Searching for the best lower bound from a fixed number of operators: one C–H σ bond and one C–N π bond of formaldoxime with its C–H5 bond stretched to 1.80 Å

Formaldoxime (CH₃NO, SMILES C=NO), with its C–H5 bond stretched from 1.08 to 1.80 Å. Bond lengths in Å: C–N 1.26. We keep 4 electrons in 4 localized RHF/cc-pVDZ orbitals, and freeze the other 20. Filled in the mean field: 1 = π(C–N), 2 = σ(C–H5). Empty: 3 = σ*(C–H5), 4 = π*(C–N).

Let a_p and b_p remove an up and a down electron from orbital p, and E_pq = a_p†a_q + b_p†b_q. Then H = Σ h_pq E_pq + ½ Σ (pq|rs) (E_pq E_rs − δ_qr E_ps) is defined by these rounded integrals, with h_pq = h_qp and (pq|rs) = (qp|rs) = (rs|pq). Any others are set to zero. That can drop small repulsion integrals, apart from their mean field, which we add to h. With that and the rounding, this H is only a model of the active space. Energies are in millihartree.
h11 = −1625, h22 = −1614, h33 = −1334, h44 = −1303, h14 = −80, h23 = −190
(11|11) = 515, (11|22) = 321, (11|33) = 340, (11|44) = 509, (22|22) = 503, (22|33) = 501, (22|44) = 341, (33|33) = 535, (33|44) = 364, (44|44) = 532
(12|12) = 11, (13|13) = 10, (14|14) = 154, (23|23) = 162, (24|24) = 16, (34|34) = 17
(11|14) = −44, (11|23) = 96, (22|14) = 68, (22|23) = 7, (33|14) = 72, (33|23) = 5, (44|14) = −26, (44|23) = 109
(12|13) = 9, (12|24) = 12, (12|34) = 11, (13|24) = 11, (13|34) = 11, (14|23) = 37, (24|34) = 15

E₀ is the lowest energy of this finite-basis H for 4 electrons with total spin 0. ⟨H⟩ is linear in the moments γ_pq = ⟨E_pq⟩ and Γ(pq|rs) = ⟨E_pq E_rs⟩ − δ_qr γ_ps, the spin-free one- and two-electron reduced density matrices (RDMs). As H is real, we can take the state to be real, with γ_pq = γ_qp and Γ(pq|rs) = Γ(rs|pq) = Γ(qp|sr). Minimizing ⟨H⟩ over all values of the moments that meet a chosen set of necessary conditions is a semidefinite program, and gives a lower bound (the variational 2-RDM method, or bootstrap).

Our operators are the excitations E_pq, the triplet excitations M_pq = √6 b_p†a_q, the singlet pairs S_pq = b_q a_p + b_p a_q, the triplet pairs T_pq = √6 a_q a_p, the hole pairs S† and T†, and c_p = √2 a_p and c†. The square roots only clear fractions. Averaging a state over all directions of its spin leaves γ and Γ unchanged, so we always do so, for trial states too. Then γ and Γ determine the averages of our operators' products. Normal ordering gives
⟨E_pq†E_rs⟩ = δ_pr γ_qs + Γ(qp|rs)
⟨M_pq†M_rs⟩ = 3δ_pr γ_qs − Γ(qp|rs) − 2Γ(qs|rp)
⟨S_pq†S_rs⟩ = Γ(pr|qs) + Γ(ps|qr)
For holes, add 2δ_pq w_rs + 2δ_rs w_pq − δ_ps w_rq − δ_rq w_ps to each Γ(pq|rs), where w = δ − γ.

The N-representability conditions that we impose are:
- Sum rules, two for the number of electrons and one for the total spin: R = Σ γ_pp − 4, R_pq = Σ_r Γ(pq|rr) − 3γ_pq and V_pq = Σ_r Γ(pr|rq) are zero.
- Box bounds: 0 ≤ γ_pp ≤ 2, 0 ≤ Γ(pp|qq) ≤ 4, and any other γ is within ±1 and Γ within ±2.
- ⟨A†A⟩ ≥ 0 for each single operator A above.
- The square O†O has ⟨O†O⟩ ≥ 0 for every real combination O of the operators in a chosen basis, so that their moment matrix ⟨A†B⟩ is positive semidefinite. It has a block for each type of operator, and the constant 1 counts as type E. Complete blocks give the P (S, T), Q (S†, T†) and G (E, M) conditions.

This H is small enough to diagonalize, so we do that first. To make a trial state, we take the main kets of the exact lowest state, and optimize and round their amplitudes. This trial state, which we don't normalize, gives an upper bound. In its kets, pq creates the singlet pair a_p†b_q† + a_q†b_p†, and pp creates a_p†b_p†.
ψ = 100|11 22⟩ − 23|11 33⟩ − 20|22 44⟩ + 5|33 44⟩ + 4|12 34⟩
Its energy is U ≈ −4268.944, and its correlation energy, counted from its first ket, is 71. The orbitals hold 1.92, 1.89, 0.11 and 0.08 electrons. By the gap we mean U minus the lower bound, and by a gain or loss a rise or fall of the lower bound. We also solve with complete blocks beforehand, and use that bound and E₀ to judge our progress and decide when to stop.

We start with the operators that come nearest to annihilating ψ, those whose ⟨A†A⟩ in ψ is under 0.2 times its average over all states with this number and spin:
Block E: all but the constant, E11, E22, E31, E32, E41 and E42
Block M: all but M31, M32, M41 and M42
Block S: all but S11, S12 and S22
Block S†: all but S33†, S34† and S44†
Block T: T14, T23, T34
Block T†: T12†, T14†, T23†
Block c: c3, c4
Block c†: c1†, c2†
The bound is then −5074.

We may add 9 operators, and want the smallest gap. We first choose them greedily. At each step we look for single operators or small groups that would rule out the current minimizer, and shortlist them, mainly by cheap estimates that use ψ. We try each candidate by solving again, and keep the one that raises the bound most per operator. Those that we show or work through are picked afterwards: the winner, and a sample that favours large gains and violations. Choices are made before rounding, and ties or very near ties are broken arbitrarily. Gains, losses and computed bounds follow from the rounded gaps, so a very small gain or loss shows as zero. Moments, matrix entries, weights and other diagnostics are each rounded from unrounded values, so they can disagree in the last digits, or show as zero when small. Numbers are computed in floating point unless they are called proved. Proved bounds are rounded outwards, and the windows between them come from the printed numbers, as do percentages. By the minimizer we mean the optimal moments, taken near their analytic centre if they aren't unique.

The dual solution is a certificate: it writes ⟨H⟩ as the bound plus nonnegative terms, such as weighted squares. A term's slack is its value in ψ, so the slacks add up to the gap and show where the bound, or ψ, falls short. In a tight certificate, an operator's square can therefore have a large weight only if the operator nearly annihilates ψ. A certificate's split into squares isn't unique, so squares that we quote in different places can come from different splits.

Step 1. The gap is 805. We try 20 candidates, and show 8.
Slack in each block or other part of the certificate, leaving out any that rounds to zero: box bounds 743, single operators 14, E 9, M 9, S 13, S† 15, c 1, c† 1.
(a) The minimizer has Γ(14|23) = −2 (−0.08 in ψ; coefficient 74 in ⟨H⟩, counting every term with this moment), γ22 = 2, γ44 = 0, Γ(14|41) = 0 and Γ(23|32) = 0. For O = E14 + 0.6 E32,
⟨O†O⟩ = [γ44 + Γ(14|41)] + 0.36[γ22 + Γ(23|32)] + 1.2Γ(14|23) = 0.00 + 0.72 − 2.40 = −1.68, against 0.67 in ψ.
Adding E32 would constrain Γ(23|23) and Γ(14|23), whose box-bound terms have slack 253 + 142 = 395. It gains 408.
(b) The minimizer has Γ(13|13) = −2 (0.00 in ψ; coefficient 10 in ⟨H⟩), γ11 = 2, γ33 = 0, Γ(11|33) = 0 and Γ(13|31) = 0. For O = M13 − 0.6 M31,
⟨O†O⟩ = [3γ33 − 2Γ(11|33) − Γ(13|31)] + 0.36[3γ11 − 2Γ(11|33) − Γ(13|31)] + 3.6Γ(13|13) = 0.00 + 2.16 − 7.20 = −5.04, against 2.0 in ψ.
Adding M31 would constrain Γ(14|23), Γ(13|24) and Γ(13|13), whose box-bound terms have slack 142 + 42 + 20 = 204. It gains 167.
(c) The minimizer has Γ(13|24) = −2 (−0.08 in ψ; coefficient 22 in ⟨H⟩), Γ(11|22) = 4, Γ(12|21) = −2, Γ(33|44) = 0 and Γ(34|43) = 0. For O = S34 + 0.8 S12,
⟨O†O⟩ = [Γ(33|44) + Γ(34|43)] + 0.64[Γ(11|22) + Γ(12|21)] + 1.6[Γ(13|24) + Γ(14|23)] = 0.00 + 1.28 − 6.40 = −5.12, against 0.94 in ψ.
Adding S12 would constrain Γ(14|23) and Γ(13|24), whose box-bound terms have slack 142 + 42 = 184. It gains 87.
Gains from other candidates: E32 and E41 → 637; E42 → 74; M32 → 345; S22 → 313; S33† and S44† → 588.
We keep E32, which moves an electron from σ(C–H5) to σ*(C–H5). To see why E23 and E32 go together, note that E23|11 33⟩ = E32|11 22⟩. These kets have amplitudes −23 and 100 in ψ, so they cancel in E23 + 0.23 E32. Its square averages to 0.0031 in ψ, against 0.10 for E23 alone. The new certificate has E32 in the square of E23 + 0.46 E14 + 0.4 E32 + …, with weight 204, and its cross terms with E32 supply all of the coefficient 162 of Γ(23|23) in ⟨H⟩.

Step 2. The gap is 397. We try 19 candidates, and show 11.
(a) The minimizer has Γ(24|24) = −2 (0.00 in ψ; coefficient 16 in ⟨H⟩), γ22 = 1.87, γ44 = 0.10, Γ(22|22) = 1.74 and Γ(44|44) = 0.00. For O = S22† + 0.6 S44†,
⟨O†O⟩ = [4 − 4γ22 + 2Γ(22|22)] + 0.36[4 − 4γ44 + 2Γ(44|44)] + 2.4Γ(24|24) = 0.00 + 1.30 − 4.80 = −3.50, against 1.6 in ψ.
Adding S44† would constrain Γ(14|14) and Γ(24|24), whose box-bound terms have slack 249 + 32 = 281. It gains 278.
(b) The minimizer has Γ(14|14) = −2 (−0.38 in ψ; coefficient 154 in ⟨H⟩), γ11 = 1.90 and Γ(14|41) = 0.00. For O = E14 + 0.6 E41,
⟨O†O⟩ = [γ44 + Γ(14|41)] + 0.36[γ11 + Γ(14|41)] + 1.2Γ(14|14) = 0.10 + 0.68 − 2.40 = −1.62, against 0.31 in ψ.
Adding E41 would constrain Γ(14|14), whose box-bound term has slack 249. It gains 229.
Gains from other candidates: E31 → 60; E31 and E42 → 92; E42 → 71; M32 → 32; M41 → 242; M42 → 73; S11 → 266; S22 → 45; T34† → 22.
We keep S44†, which puts a singlet pair into π*(C–N). Note that S11†|22 44⟩ = S44†|11 22⟩. These kets have amplitudes −20 and 100 in ψ, so they cancel in S11† + 0.2 S44†. Its square averages to 0.0001 in ψ, against 0.15 for S11† alone. The new certificate has S44† in the square of S11† + 0.33 S44† + 0.1 S22† − 0.05 S23†, with weight 116, and its cross terms with S44† supply all of the coefficient 154 of Γ(14|14) in ⟨H⟩.

Step 3. The gap is 119.2. We try 17 candidates, and show 11.
Slack by part: box bounds 62, E 23, M 20, S 4, S† 10.
Terms with most slack, taking at most one from each block: 22(2 + Γ(13|24)) has 42; the square of E23 + 0.46 E32 + 0.46 E14 − 0.04 E44 with weight 175 has 21.
(a) The minimizer has Γ(13|13) = −2 (0.00 in ψ; coefficient 10 in ⟨H⟩), γ11 = 1.81, γ33 = 0.17, Γ(11|33) = 0.24 and Γ(13|31) = −0.14. For O = M13 − 0.7 M31,
⟨O†O⟩ = [3γ33 − 2Γ(11|33) − Γ(13|31)] + 0.49[3γ11 − 2Γ(11|33) − Γ(13|31)] + 4.2Γ(13|13) = 0.17 + 2.49 − 8.40 = −5.74, against 2.7 in ψ.
Adding M31 would constrain Γ(13|24) and Γ(13|13), whose box-bound terms have slack 42 + 20 = 62. It gains 57.5.
(b) The minimizer has Γ(14|23) = −0.46 (−0.08 in ψ; coefficient 74 in ⟨H⟩) and Γ(23|23) = −0.68 (−0.44 in ψ; coefficient 162 in ⟨H⟩). For A = E14, B = E23, C = E32 and D = E41,
⟨A†A⟩ = γ44 + Γ(14|41) = 0.19
⟨A†B⟩ = Γ(14|32) = 0.13, ⟨B†B⟩ = γ33 + Γ(23|32) = 0.26
⟨A†C⟩ = Γ(14|23) = −0.46, ⟨B†C⟩ = Γ(23|23) = −0.68, ⟨C†C⟩ = γ22 + Γ(23|32) = 1.92
⟨A†D⟩ = Γ(14|14) = −0.55, ⟨B†D⟩ = Γ(14|23) = −0.46, ⟨C†D⟩ = Γ(14|32) = 0.13, ⟨D†D⟩ = γ11 + Γ(14|41) = 1.81
So O = A + B + 0.5C + 0.5D has ⟨O†O⟩ = −0.44, against 0.24 in ψ.
Adding E41 gains 15.5.
(c) For O = E13 + 0.7 E31,
⟨O†O⟩ = [γ33 + Γ(13|31)] + 0.49[γ11 + Γ(13|31)] + 1.4Γ(13|13) = 0.03 + 0.82 − 2.80 = −1.95, against 0.90 in ψ.
Adding E31 would constrain Γ(13|24) and Γ(13|13), whose box-bound terms have slack 42 + 20 = 62. It gains 56.7.
Gains from other candidates: M41 → 39.6; S11 → 28.3; S12 → 40.2; S22 → 14.5; S33† → 30.7; S34† → 46.2; T12 → 9.5; T34† → 9.5.
We keep M31, which moves an electron from π(C–N) to σ*(C–H5) and flips its spin. The new certificate has M31 in the square of M24 − 0.26 M31 − 0.21 M43 + 0.15 M34 + …, with weight 42, and its cross terms with M31 supply 44 of the coefficient 74 of Γ(14|23) in ⟨H⟩.

Step 4. The gap is 61.7. We try 19 candidates.
Terms with most slack: the square of M24 + 0.39 M34 − 0.32 M43 − 0.31 M31 + … with weight 27 has 13; the square of E23 + 0.39 E32 + 0.18 E14 − 0.05 E33 + … with weight 208 has 11; the square of S11† + 0.48 S14† + 0.4 S44† + 0.22 S22† + … with weight 67 has 10.
As a check, we then solve for each operator not yet in block E, with these gains: the constant → 2.2; E11 → 4.2; E22 → 0.8; E31 → 5.1; E41 → 3.6; E42 → 7.3.
And for each not yet in block M: M32 → 17.7; M41 → 5.7; M42 → 5.1.
And for each not yet in block S: S11 → 15.3; S12 → 6.8; S22 → 15.8.
And for each not yet in block S†: S33† → 22.3; S34† → 8.5.
The same check in blocks T and T† gives only gains that round to zero.
The best of these is also the best of our candidates. We keep S33†, which puts a singlet pair into σ*(C–H5). Note that S22†|11 33⟩ = S33†|11 22⟩. These kets have amplitudes −23 and 100 in ψ, so they cancel in S22† + 0.23 S33†. Its square averages to 0.0001 in ψ, against 0.20 for S22† alone. The new certificate has S33† in the square of S22† − 0.72 S23† + 0.28 S33† + 0.12 S11† + …, with weight 57, and its cross terms with S33† supply 65 of the coefficient 162 of Γ(23|23) in ⟨H⟩.

In tables, O combines the new operators, and perhaps some already in the basis, so that its square has a negative average at the minimizer.

Steps 5 to 9, showing only what we keep:
step | gap | add | O | ⟨O†O⟩ | in ψ | gain
5 | 39.4 | S11 | S44 − 0.7 S14 + 0.3 S11 | −0.26 | 0.039 | 8.3
6 | 31.1 | S34† | S12† + 0.5 S34† | −0.66 | 0.32 | 7.4
7 | 23.68 | E41 | E14 + E23 + 0.4 E32 + 0.4 E41 | −0.42 | 0.087 | 13.64
8 | 10.04 | S22 | S33 − 0.8 S23 + 0.3 S22 | −0.15 | 0.020 | 3.27
9 | 6.77 | M32 | M23 + 0.6 M14 − 0.3 M32 | −0.12 | 0.15 | 1.06

With 9 operators added, the bound is −4274.65 and the gap is 5.71.

Later choices can make earlier ones redundant, so we next try swaps. We take out each of the added operators in turn, try up to 20 likely others in its place, and list the best of them. For up to seven rounds we make the best swap, unless it gains very little. After the first round, a table may show only the best swap and a random sample of the others.

Swap 1. The gap is 5.71.
take out | gap without it | put in | gap then
E32 | 23.07 | E11 | 22.97
E41 | 20.39 | M41 | 19.94
M31 | 5.71 | M41 | 4.26
M32 | 6.77 | M41 | 5.93
S11 | 10.40 | M41 | 7.01
S22 | 9.12 | M41 | 7.56
S33† | 11.25 | M41 | 7.49
S34† | 9.14 | M41 | 4.73
S44† | 16.03 | M41 | 9.91
Without M31, the minimizer has Γ(13|24) = −0.20 (−0.08 in ψ; coefficient 22 in ⟨H⟩). For A = M14, B = M23, C = M32 and D = M41,
⟨A†A⟩ = 3γ44 − 2Γ(11|44) − Γ(14|41) = 0.27
⟨A†B⟩ = −2Γ(12|34) − Γ(14|32) = 0.06, ⟨B†B⟩ = 3γ33 − 2Γ(22|33) − Γ(23|32) = 0.32
⟨A†C⟩ = −2Γ(13|24) − Γ(14|23) = 0.53, ⟨B†C⟩ = −3Γ(23|23) = 1.30, ⟨C†C⟩ = 3γ22 − 2Γ(22|33) − Γ(23|32) = 5.68
⟨A†D⟩ = −3Γ(14|14) = 1.21, ⟨B†D⟩ = −2Γ(13|24) − Γ(14|23) = 0.53, ⟨C†D⟩ = −2Γ(12|34) − Γ(14|32) = 0.06, ⟨D†D⟩ = 3γ11 − 2Γ(11|44) − Γ(14|41) = 5.72
So O = A + B − 0.3C − 0.3D has ⟨O†O⟩ = −0.40, against 0.032 in ψ.
We swap M31 for M41.

Swap 2. The gap is 4.26.
Slack by part: single operators 0.56, E 1.92, M 0.10, S 0.48, S† 0.62, T 0.29, T† 0.29.
Terms with most slack: the square of E34 + 0.89 E21 − 0.39 E12 − 0.35 E43 + … with weight 19 has 1.3; the square of S14 − 0.65 S44 − 0.15 S11 + 0.06 S23 + … with weight 64 has 0.27; the square of S12† + 0.12 S34† − 0.04 S13† + … with weight 47 has 0.26.
take out | gap without it | put in | gap then
E41 | 19.94 | E22 | 19.91
M32 | 5.93 | E11 | 5.89
M41 | 5.71 | E11 | 5.67
S11 | 7.65 | M31 | 7.01
S34† | 5.11 | S12 | 4.16
S44† | 10.02 | M42 | 8.59
Without S34†, the minimizer has Γ(14|23) = −0.13 (−0.08 in ψ; coefficient 74 in ⟨H⟩), Γ(13|24) = −0.12 (−0.08 in ψ; coefficient 22 in ⟨H⟩), Γ(33|44) = 0.007 (0.015 in ψ), Γ(11|22) = 3.60, Γ(12|21) = −1.79 and Γ(34|43) = 0.006. For O = S34 + 0.1 S12,
⟨O†O⟩ = [Γ(33|44) + Γ(34|43)] + 0.01[Γ(11|22) + Γ(12|21)] + 0.2[Γ(13|24) + Γ(14|23)] = 0.0130 + 0.0181 − 0.0500 = −0.0189, against 0.0039 in ψ.
We swap S34† for S12.

Swap 3. The gap is 4.16.
take out | gap without it | put in | gap then
E32 | 22.97 | E11 | 22.86
E41 | 19.94 | E22 | 19.91
M32 | 5.89 | E11 | 5.84
M41 | 5.70 | E11 | 5.64
S11 | 7.72 | M31 | 7.01
S12 | 5.11 | S34† | 4.26
S22 | 7.86 | M42 | 6.98
S33† | 8.46 | M31 | 7.49
S44† | 9.78 | M42 | 8.59
These swaps would gain very little, if anything, so we stop.

A greedy search favours the blocks that it has already opened. So for each block that lacks more than 4 operators at the start, we also try filling it first, and using the others only once it stops gaining. In both stages we undo any last steps that gain little per operator. These are the operators picked, with the gap after each:
Block E first: E32 → 397; E41 → 168.2; E42 → 96.1; E31 → 74.8; E11 and E22 → 43.0; S22 → 23.96; M41 → 7.32; M32 → 6.19.
We also try a beam search, with a tighter shortlist. It extends each basis by only its most promising candidates, and keeps the best four such bases of each size, counting those with equal gaps as one. It picks these, with the gap after each: E32 → 397; S11 → 131.0; M42 → 56.9; S33† → 40.0; S44† → 29.07; M32 → 23.20; E41 → 11.81; M41 → 6.98; S22 → 4.74.

We can also work downwards, by completing blocks and then repeatedly dropping the new operators that the certificate needs least, until few enough are left:
blocks completed | new operators | gap with them all | left after pruning | gap
all | 27 | 2.714 | 1, E22, E32, E41, M32, M41, S11, S22, S44† | 3.89

The best choice that we kept is the constant, E22, E32, E41, M32, M41, S11, S22 and S44†, with a gap of 3.89 against the greedy 5.71. It has 6 operators in common with the greedy choice.

Completing every block, which gives all of P, Q and G, would leave a gap of 2.714. Adding the T1 and T2 conditions as well, ⟨O†O + OO†⟩ ≥ 0 for every cubic O, would leave 0.328.

For a proof in whole numbers, we take the conditions that we chose, and leave out operators or split blocks wherever that loses little. We then search for whole numbers near their sum-of-squares certificate for 40⟨H⟩, by lattice reduction and simulated annealing, having found nothing good enough for 4⟨H⟩, 10⟨H⟩ or 20⟨H⟩. Each Gram matrix Z below is given by its lower triangle. It is positive semidefinite, since in Gaussian elimination every pivot is positive, and so Σ Z_AB ⟨A†B⟩ ≥ 0.

1: 26916
E23: 8184 7009
E33: −13641 −4155 6915
E14: −8717 1463 4417 6638
E22: −13321 −4085 6751 4282 6593
E32: 1506 1715 −765 659 −755 434
E41: −1443 601 731 1429 706 209 320
E44: −55 255 29 272 25 73 67 19
Pivots: 26916, 4521, 1.7, 52, 0.03, 0.05, 0.02, 0.21

E24: 1104
E34: −488 598
E13: −727 440 536
E43: 600 −488 −449 485
E21: −409 462 360 −383 360
E12: 480 −344 −344 362 −272 277
Pivots: 1104, 382, 20, 18, 1.0, 2.5

M23: 1722
M14: 151 1663
M11: 261 166 390
M32: −411 −116 −69 102
M41: −104 −343 −39 41 74
Pivots: 1722, 1650, 338, 0.03, 0.05

S33: 550
S44: 414 345
S22: 146 112 39
S11: 100 83 27 20
Pivots: 550, 33, 0.11, 0.02

S14: 1206
S23: 1167 1194
Pivots: 1206, 65

S11†: 1041
S44†: 228 50
S22†: 219 48 47
Pivots: 1041, 0.06, 0.91

Single squares, with |O|² = O†O: 477|M33|²
Sum rules: −34864 R + 9348 R11 − 4536 R14 + 3492 R22 + 8064 R23 + 4252 R33 + 10098 R44 + 1778 V14 − 197 V22 + 2176 V23 − 136 V33 − 267 V44
Subtract the averages of all these from 40⟨H⟩. For example, these coefficients of 40⟨H⟩ split as follows:
Γ(12|21): 440 = 637 (E) − 197 (sum rules)
Γ(12|34): 880 = 1648 (E) − 768 (M)
Γ(13|24): 880 = 880 (M)
Γ(14|14): 6160 = 2858 (E) + 2058 (M) + 332 (S) + 912 (S†)
Γ(14|23): 2960 = 2520 (E) + 440 (M)
Γ(14|32): 2960 = 3344 (E) − 384 (M)
Γ(23|23): 6480 = 3430 (E) + 2466 (M) + 584 (S)
The remainder is −170924 + 3182Γ(11|44) + 1248Γ(22|33) + 152Γ(33|44), which by the box bounds is at least −170924.
So E₀ ≥ −170924/40. The computed bound was −4272.83, so this shorter proof gives up 0.27.

With the trial state, we have proved −4273.10 ≤ E₀ ≤ −4268.94, a window of 4.16, or 5.9% of ψ's correlation energy. Our earlier diagonalization gave E₀ ≈ −4269.22, so the lower bound is off by 3.88 and the upper by 0.28.